A sum of squares for the XY model on a graph of five sites and six bonds

Each site has a spin ½ with Pauli matrices X, Y, Z, and a string is a product of these. Enclose the lowest eigenvalue E₀ of
  H = 2X₁X₂ + 2X₁X₃ + 2X₂X₃ + 2X₂X₄ + 2X₃X₄ + 2X₃X₅ + 2Y₁Y₂ + 2Y₁Y₃ + Y₂Y₃ + 2Y₂Y₄ + 2Y₃Y₄ + Y₃Y₅

Bounds are rounded outwards (lower ones down, upper ones up). Unless stated otherwise, percentages come from the rounded numbers as printed.

Giving each term its own lowest eigenvalue, E₀ ≥ −22. The aim is to write the energy as a constant plus squares A†A, whose means cannot be negative. H is unchanged by the site permutation (1 4). Average the ground state over the group that this generates, and write ≃ between operators that then have equal means. Then H ≃ 4X₁X₂ + 4X₁X₃ + 2X₂X₃ + 2X₃X₅ + 4Y₁Y₂ + 4Y₁Y₃ + Y₂Y₃ + Y₃Y₅. In A†A, two strings with real coefficients leave a cross term only if they commute, and a relative factor i reverses that. Take
  A₁ = 10 + 5X₁X₂ + 2X₁X₃ + 2X₂X₃ + 2X₃X₄ + 5Y₂Y₄ − iY₁Z₂X₃ − 2Y₁Y₄
    A₁†A₁ = 167 + 108X₁X₂ + 60X₁X₃ + 60X₂X₃ + 40X₃X₄ + 100Y₂Y₄ − 40Y₁Y₄ + 20X₁X₂X₃X₄ + 8X₁X₄ + 20X₁Y₂X₃Y₄ + 4Z₁Z₂ + 8X₂X₄ − 24Y₁Y₂ + 2Y₁X₂X₃Y₄ ≃ 167 + 116X₁X₂ + 100X₁X₃ + 60X₂X₃ + 76Y₁Y₂ − 40Y₁Y₄ + 20X₁X₂X₃X₄ + 8X₁X₄ + 20Y₁Y₂X₃X₄ + 4Z₁Z₂ + 2Y₁X₂X₃Y₄
  A₂ = 5X₂X₃ + 2X₂X₄ − 2iX₁Z₂Y₄ + 3iX₂Z₃Y₅ − X₁X₄
    A₂†A₂ = 43 + 20X₃X₄ − 20X₁Y₂X₃Y₄ + 30Y₃Y₅ − 10X₁X₂X₃X₄ − 4X₁X₂ − 4Z₂Z₄ ≃ 43 + 20X₁X₃ − 20Y₁Y₂X₃X₄ + 30Y₃Y₅ − 10X₁X₂X₃X₄ − 4X₁X₂ − 4Z₁Z₂
  A₃ = 2Y₁ + Y₂ + 3Y₃ + 2Y₄ − 2iZ₃X₅
    A₃†A₃ = 22 + 4Y₁Y₂ + 12Y₁Y₃ + 8Y₁Y₄ + 6Y₂Y₃ + 4Y₂Y₄ + 12Y₃Y₄ + 12X₃X₅ ≃ 22 + 8Y₁Y₂ + 24Y₁Y₃ + 8Y₁Y₄ + 6Y₂Y₃ + 12X₃X₅
Let W = A₁†A₁ + A₂†A₂ + 5A₃†A₃, and compare it with the energy term by term:
operator | coefficient in W | in 30H
X₁X₂ | 116 − 4 = 112 | 120
X₁X₃ | 100 + 20 = 120 | 120
X₂X₃ | 60 | 60
X₃X₅ | 5·12 = 60 | 60
Y₁Y₂ | 76 + 5·8 = 116 | 120
Y₁Y₃ | 5·24 = 120 | 120
Y₂Y₃ | 5·6 = 30 | 30
Y₃Y₅ | 30 | 30
Y₁Y₄ | −40 + 5·8 = 0 | 0
X₁X₂X₃X₄ | 20 − 10 = 10 | 0
X₁X₄ | 8 | 0
Y₁Y₂X₃X₄ | 20 − 20 = 0 | 0
Z₁Z₂ | 4 − 4 = 0 | 0
Y₁X₂X₃Y₄ | 2 | 0
1 | 167 + 43 + 5·22 = 320 | 0
So 30H ≃ W − 320 + 8X₁X₂ + 4Y₁Y₂ − 10X₁X₂X₃X₄ − 8X₁X₄ − 2Y₁X₂X₃Y₄. As ⟨W⟩ ≥ 0 and no string's mean exceeds 1 in size, E₀ ≥ (−320 − 8 − 4 − 10 − 8 − 2)/30 = −176/15 ≥ −11.7334.

For an upper bound, start from the uniform mixture with X₁X₃ = X₂X₄ = Y₂Y₄ = X₃X₅ = −1. With c = cos θ and s = sin θ, U = exp(iθG/2) has U†PU = cP + i·sPG if P anticommutes with G. Apply U in turn for
  G = Y₁Z₃X₅, c₁ = 21/29, s₁ = −20/29
  G = Z₁Y₂X₃, c₂ = 4/5, s₂ = −3/5
  G = X₁Z₂Y₄, c₃ = 4/5, s₃ = 3/5
Only products of the fixed strings have nonzero means in the starting state, so ⟨X₁X₂⟩ = ⟨X₃X₄⟩ = −s₃ = −3/5, ⟨X₁X₃⟩ = ⟨X₂X₄⟩ = −c₂ = −4/5, ⟨X₂X₃⟩ = c₂s₃ = 12/25, ⟨X₃X₅⟩ = −c₁ = −21/29, ⟨Y₁Y₂⟩ = s₂ = −3/5, ⟨Y₁Y₃⟩ = s₁c₃ = −16/29, ⟨Y₂Y₃⟩ = s₁s₂c₃ = 48/145, ⟨Y₂Y₄⟩ = −c₃ = −4/5, ⟨Y₃Y₄⟩ = −s₁s₂ = −12/29, ⟨Y₃Y₅⟩ = 0. This gives ⟨H⟩ = 2·(−3/5) + 2·(−4/5) + 2·(12/25) + 2·(−4/5) + 2·(−3/5) + 2·(−21/29) + 2·(−3/5) + 2·(−16/29) + 48/145 + 2·(−4/5) + 2·(−12/29) = −7604/725 ≤ −10.4882.

Hence −11.7334 ≤ E₀ ≤ −10.4882, a gap of 12% of the trial energy's depth below the spectrum's mean (at 0). Numerically (uncertified) E₀ ≈ −10.9920, so the lower bound has 60% of the slack. Of the unrounded lower bound's slack in the ground state, in shares rounded to add up, the squares in turn hold 16%, 11%, 16%, and the leftover terms 57%.